Ground-state bootstrap of two coupled Kerr oscillators with two-photon driving

Bosonic modes a and b have, with no cut-off on the number of quanta,
  H = a†²a² − 3a†a + 2b†²b² + 2b†b − 0.25(b†² + b²) + 2(a†b + b†a).
Bound its lowest eigenvalue E₀ on both sides.

Bounds, including derived ones, are rounded outwards (lower ones down, upper ones up). Widths and growth factors come from the printed numbers, and keep two significant digits.

Means are taken in a ground state, averaged over (a, b) → (−a, −b) and complex conjugation, so they are real. The equations of motion are
  [a, H] = 2a†a² − 3a + 2b
  [b, H] = 4b†b² + 2a − 0.5b† + 2b
Stationarity, ⟨[O, H]⟩ = 0, gives
  O = a²: 4⟨a†a³⟩ − 4⟨a²⟩ + 4⟨ab⟩ = 0
  O = a†b: −2⟨a†b†a²⟩ + 4⟨b†²ab⟩ + 2⟨a†a⟩ − 0.5⟨ab⟩ + 5⟨b†a⟩ − 2⟨b†b⟩ = 0
  O = ab: 2⟨a†a²b⟩ + 4⟨b†ab²⟩ + 2⟨a²⟩ − ⟨ab⟩ − 0.5⟨b†a⟩ + 2⟨b²⟩ = 0
  O = b²: 8⟨b†b³⟩ + 4⟨ab⟩ + 8⟨b²⟩ − ⟨b†b⟩ − 0.5 = 0
No operator lowers the ground energy, so ⟨O†[H, O]⟩ ≥ 0:
  O = a: −2⟨a†²a²⟩ + 3⟨a†a⟩ − 2⟨b†a⟩ ≥ 0
  O = a†: 2⟨a†²a²⟩ + ⟨a†a⟩ + 2⟨b†a⟩ − 3 ≥ 0
  O = b: −4⟨b†²b²⟩ − 2⟨b†a⟩ + 0.5⟨b²⟩ − 2⟨b†b⟩ ≥ 0
  O = b†: 4⟨b†²b²⟩ + 2⟨b†a⟩ − 0.5⟨b²⟩ + 10⟨b†b⟩ + 2 ≥ 0
  O = a†a: −2⟨b†a⟩ ≥ 0
  O = a†b: 2⟨a†²b†a²b⟩ − 4⟨a†b†²ab²⟩ − 2⟨a†b†a²⟩ + 0.5⟨a†ab²⟩ − ⟨a†b†ab⟩ + 2⟨b†²ab⟩ − 4⟨b†²b²⟩ − 2⟨b†a⟩ + 0.5⟨b²⟩ − 5⟨b†b⟩ ≥ 0

For a short certificate, H equals −7.5 + Σ v†Gv, where the positive pivots of G's Gaussian elimination show that it is a sum of squares:
  v = (b†b, b†a, a†b, a†a, 1), G = [2, 0.514, −0.514, −0.382, −0.6717; 0.514, 0.277, 0, −0.298, 0.692; −0.514, 0, 0.487, 0.298, 0.3159; −0.382, −0.298, 0.298, 1, −2.18615; −0.6717, 0.692, 0.3159, −2.18615, 7.3906], pivots ≈ 2.0, 0.14, 0.23, 0.029, 0.057
    v†Gv = a†²a² + 2b†²b² − 3.0953a†a + 1.8199(a†b + b†a) + 1.1436b†b + 7.3906
  v = (b, a, b†, a†), G = [0.765, 0.201, −0.25, 0.0582; 0.201, 0.0773, −0.0582, 0; −0.25, −0.0582, 0.0914, −0.0209; 0.0582, 0, −0.0209, 0.018], pivots ≈ 0.77, 0.024, 0.0074, 0.0030
    v†Gv = 0.0953a†a + 0.1801(a†b + b†a) − 0.25(b†² + b²) + 0.8564b†b + 0.1094
So E₀ ≥ −7.5.

By themselves, squares O†O with O above degree 2 add nothing, since their leading terms can't cancel. They count in the rows that impose both ⟨O†O⟩ ≥ 0 and ⟨O†[H, O]⟩ ≥ 0. The table has the least and greatest ⟨H⟩ that the constraints allow, for all O up to a degree, from exactly checked semidefinite duals. The width between them is relative to 1.96, the best upper bound's gain over the best coherent state, whose energy is about −4.767.

constraints | free moments | lower | upper | width | seconds
squares only | 25 | −6.820 | none | — | 0.02
both, degree 2 | 35 | −6.806 | −2.11 | 2.4 | 0.06
both, degree 3 | 76 | −6.740 | −6.49 | 0.13 | 0.5
both, degree 4 | 138 | −6.72694756 | −6.59 | 0.070 | 7
both, degree 5 | 225 | −6.72694756 | −6.72694755 | 5.1×10⁻⁹ | 73

A trial state with 30 oscillator states a mode gives E₀ ≤ −6.72694755. With constraints left out at degree 4, and a looser tolerance that alone can cost up to 2×10⁻⁸, each bound's distance from the opposite end of the best interval, [−6.72694756, −6.72694755], grows by the factor in brackets:

restriction | lower | upper
O above degree 2 only annihilates | −6.793 (×6.6×10⁶) | −2.36 (×32)
O above degree 2 has at most one creation operator | −6.72721 (×26000) | −4.38 (×17)
no O above degree 2 mixes modes | −6.747 (×2.0×10⁶) | −5.05 (×12)
⟨O†[H, O]⟩ ≥ 0 only to degree 3, stationarity kept | −6.72694757 (×2.0) | −6.59 (×1.0)
⟨O†O⟩ only to degree 3 | −6.738 (×1.1×10⁶) | −6.55 (×1.3)

With ⟨H⟩ at most the trial state's energy, the constraints bound other means, beside uncertified values.

mean of | certified at degree 4 | an optimum with squares only
a†a | [2.37893, 2.37894] | 2.47
b†b | [0.64113, 0.64114] | 0.69
a†²a² | [3.66158, 3.66159] | 4.00
a†² + a² | [0.60994, 0.60995] | 0.82
a†b + b†a | [−2.38359, −2.38358] | −2.53
a†b† + ab | [−0.51578, −0.51577] | −0.65
a†b†ab | [1.16401, 1.16402] | 1.40

The best coherent state, rounded to a = −1.4 and b = 0.8, gives E₀ ≤ −4.739. On the Fock states |1, 2⟩, |2, 1⟩, |3, 0⟩, |3, 2⟩, |4, 1⟩,
  H = [5, 4, 0, 0, 0; 4, −2, 2√3, 0, 0; 0, 2√3, −3, −0.25√2, 0; 0, 0, −0.25√2, 5, 4√2; 0, 0, 0, 4√2, 2],
and the vector (−0.34, 1, −0.95, −0.04, 0.03) gives E₀ ≤ −6.662. The ratio ⟨a†²a²⟩/⟨a†a⟩² is in [0.6469, 0.6471], so the number distribution is narrower than Poisson's. The covariance of a†a and b†b is negative, in [−0.36123, −0.36118].